Anticommutation bounds for the XY model on a 14-site fragment of the honeycomb lattice

With Pauli matrices X, Y, Z on 14 sites, H is the sum of
4XᵢXⱼ + YᵢYⱼ on i–j = 1–2, 1–5, 2–6, 3–4, 3–7, 5–8, 6–7, 6–9, 7–10, 8–9, 8–12, 9–13, 10–14, 11–12, 13–14
Bound its lowest eigenvalue E₀.

Bounds, including those on the stars' eigenvalues, are rounded outwards (lower ones down, upper ones up). Percentages come from the printed bounds.

The 30 terms alone give E₀ ≥ −15×4 − 15×1 = −75. If strings P anticommute in pairs, (Σ cP)² = Σ c². Split H into such groups, and add up their minima:
  4X₁X₂ + Y₁Y₅ ≥ −√17
  Y₁Y₂ + 4X₂X₆ ≥ −√17
  4X₁X₅ + Y₅Y₈ ≥ −√17
  Y₂Y₆ + 4X₆X₇ ≥ −√17
  4X₃X₄ + Y₃Y₇ ≥ −√17
  Y₃Y₄ + 4X₃X₇ ≥ −√17
  4X₅X₈ + Y₈Y₉ ≥ −√17
  Y₆Y₇ + 4X₆X₉ ≥ −√17
  Y₆Y₉ + 4X₈X₉ ≥ −√17
  4X₇X₁₀ + Y₁₀Y₁₄ ≥ −√17
  Y₇Y₁₀ + 4X₁₀X₁₄ ≥ −√17
  4X₈X₁₂ + Y₁₁Y₁₂ ≥ −√17
  Y₈Y₁₂ + 4X₁₁X₁₂ ≥ −√17
  4X₉X₁₃ + Y₁₃Y₁₄ ≥ −√17
  Y₉Y₁₃ + 4X₁₃X₁₄ ≥ −√17
So E₀ ≥ −15×√17 ≥ −61.847.

Or split H into stars, each with half of each of one site's bonds. Their lowest eigenvalues are at least −4.124 for {1,2,3,5,10,12,13,14}, −2.5 for {4,11} and −6.106 for {6,7,8,9}, so E₀ ≥ −62.416.

From above, take a stabilizer state with X₁X₂ = X₁X₅ = X₂X₆ = X₃X₄ = X₃X₇ = X₅X₈ = X₆X₇ = X₆X₉ = X₇X₁₀ = X₈X₁₂ = X₉X₁₃ = X₁₀X₁₄ = X₁₁X₁₂ = −1. Then X₈X₉ = X₁X₂·X₁X₅·X₂X₆·X₅X₈·X₆X₉ = −1 and X₁₃X₁₄ = X₆X₇·X₆X₉·X₇X₁₀·X₉X₁₃·X₁₀X₁₄ = −1. The other 15 terms average 0, as each anticommutes with one of these (Y₁Y₂ with X₁X₅, Y₁Y₅ with X₁X₂, Y₂Y₆ with X₁X₂, Y₃Y₄ with X₃X₇, Y₃Y₇ with X₃X₄, Y₅Y₈ with X₁X₅, Y₆Y₇ with X₂X₆, Y₆Y₉ with X₂X₆, …). So E₀ ≤ −15×4 = −60.

A Lanczos vector on 16,384 states certifies E₀ ≤ −60.84388. Relative to that upper bound, the groups are 1.6% off, the stars 2.6% and the stabilizer state 1.4%. A moment bound minimizes ⟨H⟩ requiring only ⟨O†O⟩ ≥ 0, for O in the span of 1 and:
  the 42 single Paulis (147 moments after symmetry): no gain over −75
  the 30 terms, knowing only which anticommute (Lovász): E₀ ≥ −61.847, 1.6% off
  the terms, with their true products (221 moments): E₀ ≥ −61.847, 1.6% off
  + all strings on a site or bond (1071 moments, 0.5 s): E₀ ≥ −61.056, 0.35% off
  + products of touching terms (2165 moments, 4 s): E₀ ≥ −60.8503, 0.011% off

Uncertified means of each type of term:
term | Lovász | last relaxation | a ground state
XX | −0.970 | −0.985 | −0.986
YY | −0.243 | −0.114 | −0.113